Where are the electrons of Bk³⁺?

The berkelium ion Bk³⁺ has 94 electrons and a fixed nucleus, with H = Σᵢ(−½∇ᵢ² − 97/rᵢ) + W (continuum, nonrelativistic, atomic units), where W sums 1/rᵢⱼ over 4371 pairs. Let n count the electrons within R of the nucleus. Bound ⟨n⟩ in an exact ground state, of energy E, for R = 0.021, 0.07, 0.18, 0.5 and 2.4 bohr.

Bounds are rounded outwards (lower ones down, upper ones up). The gap and percentages come from the printed numbers.

The Hartree–Fock determinant [Rn] 5f⁸ ⁷F gives E ≤ −29098. So for any number t, a lower bound L on H + tn gives, in the ground state, t⟨n⟩ ≥ L − E ≥ L + 29098. Smearing the 94 electrons to Gaussians of width s lowers their repulsion, and their difference from a screening charge (charges q shaped like exp(−r²/a²)) has a positive Coulomb energy. Dropping that square gives Onsager's inequality W ≥ Σᵢu(rᵢ) − D, with u(r) = maxₛ[Σq erf(r/√(a² + s²))/r − 1/(√(2π)s)] and D = ΣΣqq′/√(π(a² + a′²)). That leaves independent electrons, whose lowest levels we add up. At t = 0, (q, a) = (3.8, 0.022), (15.4, 0.08), (38.5, 0.25), (34.8, 0.8) gives D ≤ 11158.50 (the unrounded sum of self-energies near 262, 1183, 2365, 604 and cross terms near 796, 658, 186, 2549, 752, 1804). At a few radii, with one term for each Gaussian and the smeared electron's self-energy last, adding the terms as rounded:

r | best s | u(r) | screened charge 97 − ru
0.01 | 0.011 | 165 + 214 + 174 + 49 − 36 = 566 | 91.3
0.03 | 0.016 | 112 + 204 + 173 + 49 − 25 = 513 | 81.6
0.1 | 0.035 | 38.0 + 137.8 + 163.5 + 48.8 − 11.4 = 376.7 | 59.3
0.3 | 0.082 | 12.7 + 51.3 + 114.6 + 46.7 − 4.9 = 220.4 | 30.9
1 | 0.29 | 3.80 + 15.40 + 38.49 + 31.44 − 1.38 = 87.75 | 9.3
3 | 1.2 | 1.27 + 5.13 + 12.83 + 11.56 − 0.33 = 30.46 | 5.6

Lower bounds on the filled levels of −½∇² − 97/r + u are 1s² −4153.86, 2s² −734.54, 2p⁶ −713.81, 3s² −191.52, 3p⁶ −180.85, 3d¹⁰ −160.42, 4s² −51.34, 4p⁶ −46.24, 4d¹⁰ −36.56, 4f¹⁴ −23.11, 5s² −12.69, 5p⁶ −10.59, 5d¹⁰ −6.83, 6s² −3.12, 6p⁶ −2.53, 5f⁸ −2.37, so E ≥ −18398.86 − 11158.50 ≥ −29558. That gap, 460 or 1.6% of the upper bound's size, gets divided by t, so t can't be small, while a large t distorts the atom.

The term tn is a barrier of radius R for t > 0, which bounds the count from below, and a well for t < 0, which bounds it from above. The screening is refitted each time. The table has the best t tried from a round series, and, if that gives information, a smaller and a larger one.

R | t | L | count
0.021 | 1000 | −27607 | ≥ 1.4
0.021 | 2000 | −25866 | ≥ 1.6
0.021 | 5000 | −22248 | ≥ 1.3
0.021 | −1000 | −31741 | ≤ 2.7
0.021 | −2000 | −34211 | ≤ 2.6
0.021 | −5000 | −44293 | ≤ 3.1
0.07 | 200 | −27636 | ≥ 7.3
0.07 | 500 | −25136 | ≥ 7.9
0.07 | 1000 | −22271 | ≥ 6.8
0.07 | −150 | −31139 | ≤ 13.7
0.07 | −300 | −32858 | ≤ 12.6
0.07 | −700 | −38244 | ≤ 13.1
0.18 | 70 | −27672 | ≥ 20.3
0.18 | 150 | −25743 | ≥ 22.3
0.18 | 300 | −23084 | ≥ 20.0
0.18 | −70 | −31641 | ≤ 36.4
0.18 | −150 | −34345 | ≤ 35.0
0.18 | −300 | −40303 | ≤ 37.4
0.5 | 20 | −28372 | ≥ 36.3
0.5 | 50 | −26779 | ≥ 46.3
0.5 | 100 | −24787 | ≥ 43.1
0.5 | −20 | −30803 | ≤ 85.3
0.5 | −50 | −32866 | ≤ 75.4
0.5 | −100 | −37057 | ≤ 79.6
2.4 | 15 | −28325 | ≥ 51.5
2.4 | 30 | −27271 | ≥ 60.9
2.4 | 70 | −24911 | ≥ 59.8
2.4 | −700 | −95355 | ≤ 94.7 (no information)

For the barrier of height 50 and radius 0.5, (q, a) = (4.4, 0.024), (18.2, 0.09), (23.7, 0.28), (45.3, 0.86) gives D ≤ 9262.76 and, per electron, the lower bounds 1s² −4145.12, 2s² −723.92, 2p⁶ −703.38, 3s² −176.53, 3p⁶ −166.29, 3d¹⁰ −146.97, 4s² −30.46, 4p⁶ −26.07, 4d¹⁰ −18.14, 5s² −14.16, 5p⁶ −11.82, 4f¹⁴ −8.53, 5d¹⁰ −7.39, 6s² −4.04, 6p⁶ −3.35, 6d⁸ −2.23, so H + tn ≥ −17516.18 − 9262.76 ≥ −26779. Hence ⟨n⟩ ≥ (−26779 + 29098)/50 ≥ 46.3. Keeping the screening of t = 0 would give only 38.7.

For the well of depth 50 and radius 0.5, (q, a) = (3.5, 0.021), (14.9, 0.076), (44.3, 0.26), (29.9, 0.48) gives D ≤ 13337.11 and, per electron, the lower bounds 1s² −4168.85, 2s² −750.51, 2p⁶ −729.64, 3s² −209.55, 3p⁶ −198.71, 3d¹⁰ −177.82, 4s² −73.31, 4p⁶ −68.03, 4d¹⁰ −57.98, 4f¹⁴ −43.89, 5s² −11.68, 5p⁶ −9.40, 5d¹⁰ −5.50, 6s² −2.73, 5g¹⁴ −2.34, so H + tn ≥ −19528.16 − 13337.11 ≥ −32866. Hence ⟨n⟩ ≤ (−32866 + 29098)/(−50) ≤ 75.4. Keeping the screening of t = 0 would give only 81.2.

Taking the best rows, and that the count lies between 0 and 94:

R | subshells with ⟨r⟩ < R | determinant's count | certified count | enclosed charge 97 − ⟨n⟩
0.021 | 1s | 2.0 | 1.6 to 2.6 | 94.4 to 95.4
0.07 | 1s 2s 2p | 10.0 | 7.9 to 12.6 | 84.4 to 89.1
0.18 | 1s 2s 2p 3s 3p 3d | 27.8 | 22.3 to 35.0 | 62.0 to 74.7
0.5 | 1s 2s 2p 3s 3p 3d 4s 4p 4d 4f | 60.1 | 46.3 to 75.4 | 21.6 to 50.7
2.4 | 1s 2s 2p 3s 3p 3d 4s 4p 4d 4f 5s 5p 5d 5f 6s 6p | 93.1 | 60.9 to 94.0 | 3.0 to 36.1

The intervals span 50%, 47%, 46%, 48% and 36% of the determinant's counts. On average at most 33.1 electrons lie beyond 2.4 bohr.